The 3sσ level of LiHe⁴⁺ at R = 2 bohr

An electron in ℝ³ has H = −½Δ − 3/r_A − 2/r_B in atomic units, with A and B fixed 2 apart. In ξ = (r_A+r_B)/2 and η = (r_B−r_A)/2, 3sσ has axial angular momentum m = 0, 2 nodes in ξ and no node in η. We enclose the 3sσ eigenvalue E.

Bounds are rounded outwards (lower ones down, upper ones up). Gaps and percentages come from the printed numbers, unless stated otherwise.

At R = 0 the level is the 3s state of charge 5, at −25/18. At large R, 3sσ becomes A's n = 3 parabolic state with n₁ = 2, n₂ = 0, at −1/2.

With E = −(1/2)p², 2r_Ar_B(H−E) splits into
X = −∂(ξ²−1)∂ + p²(ξ²−1) − 10ξ on ξ > 1 and Y = −∂(1−η²)∂ + p²(1−η²) − 2η on |η| < 1.
Let α be X's third eigenvalue, and β Y's lowest. Both grow with p, and they cancel at the p of 3sσ. So any p and λ with α ≥ λ ≥ −β prove E ≥ −(1/2)p², and the reverse inequalities prove the reverse.

For a lower bound take p = 1.37 and λ = −0.4, and put ν = 10/2p = 500/137 and x = 2.74(ξ−1). Expand in Laguerre functions, f = e^(−x/2) Σ cₖLₖ(x). X is the diagonal 5.48(k+1/2) − ν(ν−1) − 10, plus D†D with D = x d/dx + x/2 − 363/137. D†D is a sum of squares that link neighbouring k. Dropping the squares that reach k ≥ 4 can only lower X + 0.4. It leaves a diagonal tail ≥ 5.38 and this form, exact in the proof and rounded here:
−16.53c₀² − 11.05c₁² − 5.570c₂² − 0.09020c₃² + (2.650c₀ + c₁)² + (1.650c₁ + 2c₂)² + (0.6496c₂ + 3c₃)².
Gaussian elimination, here and below on the exact form, gives the pivots −9.51 (c₀), −6.59 (c₁), 0.503 (c₂), 1.37 (c₃). Each negative one counts an eigenvalue under λ, and with 2 negative pivots, α ≥ −0.4.

On series Σ (2l+1)uₗPₗ(η) of Legendre polynomials, Y − 0.4 has the form Σ [(2l+1)(l²+l−2.4)uₗ² + 2(l+1)(uₗ−uₗ₊₁)² + 1.8769(l+1)(l+2)(uₗ−uₗ₊₂)²/(2l+3)]. Dropping the squares that reach l ≥ 4 leaves a tail ≥ 17.6 and this symmetric 4×4 band matrix:
l | diagonal | to l+1 | to l+2 | pivot
0 | 0.8513 | −2 | −1.251 | 0.851
1 | 7.052 | −4 | −2.252 | 2.35
2 | 29.25 | −6 | – | 6.95
3 | 75.45 | – | – | 50.3
With no negative pivot, β ≥ 0.4 and E ≥ −(1/2)(1.37)² ≥ −0.939.

For an upper bound keep every square, but set the coefficients with k ≥ 4 or l ≥ 4 to zero, which can only raise α and β. At p = 1.36, λ = −0.5 and ν = 125/34, X + 0.5 gives
−16.62c₀² − 11.18c₁² − 5.740c₂² − 0.3000c₃² + (2.676c₀ + c₁)² + (1.676c₁ + 2c₂)² + (0.6765c₂ + 3c₃)² + (−0.3235c₃)²,
with pivots −9.46 (c₀), −6.61 (c₁), 0.418 (c₂), −1.05 (c₃), so α < −0.5. Y − 0.5 gives Σ [(2l+1)(l²+l−2.5)uₗ² + 2(l+1)(uₗ−uₗ₊₁)² + 1.8496(l+1)(l+2)(uₗ−uₗ₊₂)²/(2l+3)], which is about −0.43 at (u₀, u₁, u₂, u₃) = (8, 3, 1, 0). So β < 0.5 and E < −0.924.

Keeping N Laguerre and L Legendre terms, and tuning p, gives these bounds on E. The spreads are the distances between the two bounds on α, and on β, at the true p.
N | L | α spread | β spread | lower | upper | gap/(−E) | time
0 | 0 | – | – | −1.52 | none | – | 6 ms
4 | 2 | 0.004 | 1 | −1.03 | −0.92 | 12% | 7 ms
4 | 4 | 0.004 | 0.02 | −0.9324 | −0.9307 | 0.18% | 7 ms
5 | 6 | 0.0003 | 2×10⁻⁵ | −0.931045 | −0.931027 | 0.0019% | 7 ms
6 | 6 | 2×10⁻⁵ | 2×10⁻⁵ | −0.9310392 | −0.9310364 | 0.00030% | 8 ms
8 | 8 | 5×10⁻⁷ | 3×10⁻⁹ | −0.931037448 | −0.931037417 | 3.3×10⁻⁶% | 10 ms
The first row, with no squares, solves 10p + 5/p − 25/p² = 12. With long cuts but one whole group of squares omitted, the bound is −1.27 without D†D (36% too low), −1.014 without 2(1−η) (8.9% too low) and −1.002 without p²(1−η²) (7.6% too low).

Uncertified, the eigenfunctions of X and Y for 3sσ have ⟨ξ⟩ = 2.469, ⟨ξ²⟩ = 8.341, ⟨η⟩ = 0.583 and ⟨η²⟩ = 0.496. So ⟨1/r_A⟩ = (2.469 + 0.583)/(8.341 − 0.496) = 0.389, ⟨1/r_B⟩ = (2.469 − 0.583)/(8.341 − 0.496) = 0.240. Their unrounded values give ⟨−½Δ⟩ = 0.717 and, by the virial theorem, dE/dR = 0.11.

Stretching LiHe⁴⁺ in 3sσ, cuts that reach a gap of 0.01% before rounding give:
R | p | N | L | E
1 | 0.74 | 6 | 4 | [−1.0808, −1.0806]
2 | 1.4 | 5 | 5 | [−0.93109, −0.93102]
3 | 2.0 | 4 | 6 | [−0.84733, −0.84726]
5 | 3.1 | 4 | 7 | [−0.75385, −0.75381]
8 | 4.7 | 4 | 9 | [−0.68264, −0.68259]
15 | 8.3 | 4 | 11 | [−0.61117, −0.61110]